Six-state clock model on the Shastry–Sutherland lattice, with J₁, J₂, J₃ and J₅

The infinite Shastry–Sutherland lattice has sites (1,−2), (−2,−1), (2,1), (−1,2), repeated with periods (6,0) and (0,6), with metric R² = x² + y². Each site has an angle φ that is a multiple of 60°, and H = Σ 2J cos(φᵢ − φⱼ), counting each pair once, with couplings labelled by symmetry class.

class | R² | example | pairs per site
1 | 8 | (4,−1) to (2,1) | 1/2
2 | 10 | (2,1) to (−1,2) | 2
3 | 20 | (−2,−1) to (2,1) | 1
5 | 34 | (1,−2) to (−4,1) | 2

Bound the ground-state energy per site, E₀, for (J₁, J₂, J₃, J₅) = (6, 6, 5, −5), (8, 2, −3, −1), (−4, −2, −1, 3), (−3, −1, 1, −2) and (5, −1, 3, 1).

With spatial averages C = ⟨2cos(φᵢ − φⱼ)⟩, the energy per site is E = (1/2)J₁C₁ + 2J₂C₂ + J₃C₃ + 2J₅C₅. An inequality that holds in every state of a small cluster can be averaged over all the cluster's symmetry images. That makes it a linear constraint on these moments in any configuration, periodic or not. Below, a, b, c, … are the values on a cluster's sites, in order, and brackets give the classes of their pairs. Each step adds a constraint that the last optimum violates, and minimizes E again. The steps were picked from a wider search, with the final certificate known.

For (6, 6, 5, −5), E = 3C₁ + 12C₂ + 5C₃ − 10C₅. Term by term, E ≥ −60 at the moments (C₁, C₂, C₃, C₅) = (−2, −2, −2, 2).
On the right triangle a (1,−2), b (2,1), c (−1,2) [ab, bc in class 2; ac in 3], with [ab] for 2cos(a − b), [ab] + [ac] + 2[bc] ≥ −4 in all 6³ states, so L₁ = 4 + 3C₂ + C₃ ≥ 0. It was −4 at the last optimum; now linear programming gives E ≥ −44 at (−2, −2/3, −2, 2).
On the triangle a (4,−1), b (−1,2), c (1,4) [bc in 1; ab, ac in 5], −3[ab] − 3[ac] + 2[bc] ≥ −8 in all 6³ states, so L₂ = 4 + C₁ − 3C₅ ≥ 0. It was −4; now E ≥ −32 at (2, −2/3, −2, 2).
On the sites of L₁, [ab] + 2[ac] + [bc] ≥ −4 in all 6³ states, so L₃ = 2 + C₂ + C₃ ≥ 0. It was −2/3; now E ≥ −31 at (2, −1, −1, 2).
On (4,−1), (2,1), (−1,2) [ab in 1; bc in 2; ac in 5], −[ab] − 2[ac] + [bc] ≥ −4 in all 6³ states, so L₄ = 4 − C₁ + C₂ − 2C₅ ≥ 0. It was −3; now E ≥ −152/5 at (1/5, −1, −1, 7/5).
On the square a (1,−2), b (−2,−1), c (2,1), d (−1,2) [ab, ac, bd, cd in 2; ad, bc in 3], [ab] + [ac] + [ad] + [bc] + [bd] + [cd] ≥ −4 in all 6⁴ states, so L₅ = 2 + 2C₂ + C₃ ≥ 0. It was −1; now E ≥ −136/5 at (−2/5, −2, 2, 6/5).
On a (4,−1), b (2,1), c (−1,2), d (1,4) [ab, cd in 1; bc, bd in 2; ac, ad in 5], −[ab] − 2[ac] − 2[ad] + [bc] + [bd] + 2[cd] ≥ −6 in all 6⁴ states, so L₆ = 6 + C₁ + 2C₂ − 4C₅ ≥ 0. It was −16/5; now E ≥ −24 at (−2, −2/3, −2/3, 2/3).
The certificate is E + 24 = 2L₂ + 5L₅ + L₆, in which no term is negative. From above, a search of periodic cells suggests φ = 300° where y ≡ 2, 10 mod 18; φ = 240° for 7, 17; φ = 180° for 4, 14; φ = 120° for 1, 11; φ = 60° for 8, 16; otherwise φ = 0° (12-site cell). Per cell 2cos(φᵢ − φⱼ) sums to −6 over 6, −12 over 24, −12 over 12 and 24 over 24 pairs, and the moments are (−1, −1/2, −1, 1), so E₀ = −24.
Relative to the ordering energy (a uniformly random configuration’s energy minus this one’s), 24, the gap went 150%, 83%, 33%, 29%, 27%, 13%, 0, and dropping one constraint reopens it to 8.3% (L₂), 17% (L₅) or 13% (L₆). The simpler choice of φ = 300° where y ≡ 4, 11 mod 12; φ = 180° for 1, 8; φ = 120° for 5, 10; otherwise φ = 0° (8-site cell) has moments (0, −1, 0, 1), so the certificate's nonzero term is L₂ = 1, and it lies 2·1 = 2 above the lower bound.

For (8, 2, −3, −1), E = 4C₁ + 4C₂ − 3C₃ − 2C₅. With L₁ to L₆, E ≥ −22 at (−2, −2, 2, 0).
On (2,1), (−1,2), (1,4) [bc in 1; ab, ac in 2], [ab] + [ac] + 2[bc] ≥ −4 in all 6³ states, so L₇ = 2 + C₁ + C₂ ≥ 0. It was −2; now E ≥ −110/7 at (−10/7, −4/7, 2, 6/7).
On (−2,−1), (2,1), (1,4) [bc in 2; ab in 3; ac in 5], −2[ab] − [ac] + [bc] ≥ −4 in all 6³ states, so L₈ = 4 + C₂ − 2C₃ − C₅ ≥ 0. It was −10/7; now E ≥ −43/3 at (−2, 0, 5/3, 2/3).
On the sites of L₂, −[ab] − [ac] + 2[bc] ≥ −4 in all 6³ states, so L₉ = 2 + C₁ − C₅ ≥ 0. It was −2/3; now E ≥ −14 at (−2, 0, 2, 0).
The certificate is E + 14 = 3L₇ + L₈ + L₉ + (2 − C₃). Take φ = 240° where 3x − y ≡ 1, 11 mod 12; otherwise φ = 60° (8-site cell). Per cell 2cos(φᵢ − φⱼ) sums to −8 over 4, 0 over 16, 16 over 8 and 0 over 16 pairs, which matches the optimum, so E₀ = −14.
Relative to the ordering energy, 14, the gap went 57%, 12%, 2.4%, 0, and dropping one constraint reopens it to 29% (L₇), 11% (L₈) or 2.4% (L₉). For general couplings the multipliers are (J₁ + 4J₂ + 4J₅)/4 on L₇, (4J₂ − J₁ − 4J₅)/4 on L₈, (J₁ − 4J₂ − 4J₅)/4 on L₉ and (J₁ − 4J₂ − 2J₃ + 4J₅)/2 on (2 − C₃). Varying J₅ alone, the proof holds for −3/2 ≤ J₅ ≤ 0.

For (−4, −2, −1, 3), E = −2C₁ − 4C₂ − C₃ + 6C₅. With L₁ to L₉, E ≥ −26 at (2, 2, 2, −2).
On the sites of L₄, −[ab] + 2[ac] − [bc] ≥ −4 in all 6³ states, so L₁₀ = 4 − C₁ − C₂ + 2C₅ ≥ 0. It was −4; now E ≥ −18 at (−2, 2, 2, −2).
On the sites of L₈, −[ab] + [ac] − 2[bc] ≥ −4 in all 6³ states, so L₁₁ = 4 − 2C₂ − C₃ + C₅ ≥ 0. It was −4; now E ≥ −14 at (0, 0, 2, −2).
On the sites of L₂, 3[ab] + 3[ac] + 2[bc] ≥ −8 in all 6³ states, so L₁₂ = 4 + C₁ + 3C₅ ≥ 0. It was −2; now E ≥ −122/9 at (2/3, 2/9, 2, −14/9).
On the sites of L₈, −[ab] + 2[ac] − [bc] ≥ −4 in all 6³ states, so L₁₃ = 4 − C₂ − C₃ + 2C₅ ≥ 0. It was −4/3; now E ≥ −40/3 at (0, 4/3, 0, −4/3).
On the sites of L₆, −6[ab] + 5[ac] + 5[ad] − 4[bc] − 4[bd] + 3[cd] ≥ −18 in all 6⁴ states, so L₁₄ = 18 − 3C₁ − 8C₂ + 10C₅ ≥ 0. It was −6; now E ≥ −38/3 at (2, 2/3, 2, −2/3).
On a cluster of 5 sites, optimized weights (not listed), checked on all 6⁵ states, give L₁₅ = 94 − 12C₁ − 29C₂ − 19C₃ + 45C₅ ≥ 0. It was −52/3; now E ≥ −4694/399 at (6/7, −2/21, 286/399, −34/21).
On the sites of L₆, −2[ab] + 4[ac] + 4[ad] − [bc] − [bd] + 2[cd] ≥ −12 in all 6⁴ states, so L₁₆ = 6 − C₂ + 4C₅ ≥ 0. It was −8/21; now E ≥ −447/38 at (1, 0, 29/38, −3/2).
The certificate is E + 447/38 = (215/304)L₁₀ + (67/304)L₁₄ + (1/19)L₁₅ + (1/304)L₁₆. Take φ = 300° where y ≡ 1 mod 9; φ = 240° for 2; φ = 180° for 4; φ = 120° for 5; φ = 60° for 7; otherwise φ = 0° (12-site cell). Per cell 2cos(φᵢ − φⱼ) sums to 6 over 6, 0 over 24, −6 over 12 and −36 over 24 pairs, and the moments are (1, 0, −1/2, −3/2), so −447/38 ≤ E₀ ≤ −21/2. The gap, (1/19)·24 = 24/19, comes from L₁₅ = 24. The search did not close it.
Relative to the ordering energy, 21/2, the gap went 148%, 71%, 33%, 29%, 27%, 21%, 12%, 12%, and dropping one constraint widens it to 17% (L₁₀), 25% (L₁₄) or 21% (L₁₅). Dropping another loses only 0.012% (L₁₆) of that energy. The simpler choice of φ = 180° where x ≡ 1 mod 2; otherwise φ = 0° (4-site cell) has moments (2, −2, 2, −2), so the certificate's nonzero term is L₁₄ = 8, and it lies (67/304)·8 = 67/38 above the lower bound.

For (−3, −1, 1, −2), E = −(3/2)C₁ − 2C₂ + C₃ − 4C₅. With L₁ to L₁₆, E ≥ −17 at (2, 2, −2, 2).
On the sites of L₁, −[ab] + [ac] − 2[bc] ≥ −4 in all 6³ states, so L₁₇ = 4 − 3C₂ + C₃ ≥ 0. It was −4; now E ≥ −13 at (2, 2, 2, 2).
The certificate is E + 13 = L₄ + L₁₇ + (1/2)(2 − C₁) + 2(2 − C₅). Take φ = 0° everywhere. Per cell 2cos(φᵢ − φⱼ) sums to 4 over 2, 16 over 8, 8 over 4 and 16 over 8 pairs, which matches the optimum, so E₀ = −13.
Relative to the ordering energy, 13, the gap went 31%, 0, and dropping one constraint reopens it to 10% (L₄) or 31% (L₁₇). As C₂ = 2 + L₄ − (2 − C₁) − 2(2 − C₅), and C₂ ≤ 2 always, any configuration within ε of E₀ has 2 − 2ε ≤ C₂ ≤ 2.

For (5, −1, 3, 1), E = (5/2)C₁ − 2C₂ + 3C₃ + 2C₅. With L₁ to L₁₇, E ≥ −41/3 at (−2, 2/3, −2, −2/3).
On the sites of L₁, −[ab] + 2[ac] − [bc] ≥ −4 in all 6³ states, so L₁₈ = 2 − C₂ + C₃ ≥ 0. It was −2/3; now E ≥ −37/3 at (−2, 0, −2, −2/3).
On the sites of L₂, [ab] + [ac] + 2[bc] ≥ −4 in all 6³ states, so L₁₉ = 2 + C₁ + C₅ ≥ 0. It was −2/3; now E ≥ −11 at (−2, 0, −2, 0).
The certificate is E + 11 = 2L₁₈ + 2L₁₉ + (1/2)(2 + C₁) + (2 + C₃). Take φ = 240° where x ≡ 4 mod 6; φ = 180° for 1; φ = 60° for 2; otherwise φ = 0° (4-site cell). Per cell 2cos(φᵢ − φⱼ) sums to −4 over 2, 0 over 8, −8 over 4 and 0 over 8 pairs, which matches the optimum, so E₀ = −11.
Relative to the ordering energy, 11, the gap went 24%, 12%, 0, and dropping one constraint reopens it to 12% (L₁₈) or 12% (L₁₉). For general couplings the multipliers are −2J₂ on L₁₈, 2J₅ on L₁₉, (J₁ − 4J₅)/2 on (2 + C₁) and 2J₂ + J₃ on (2 + C₃). Varying J₂ alone, the proof holds for −3/2 ≤ J₂ ≤ 0.

The searches whose results were kept took 0.2 s.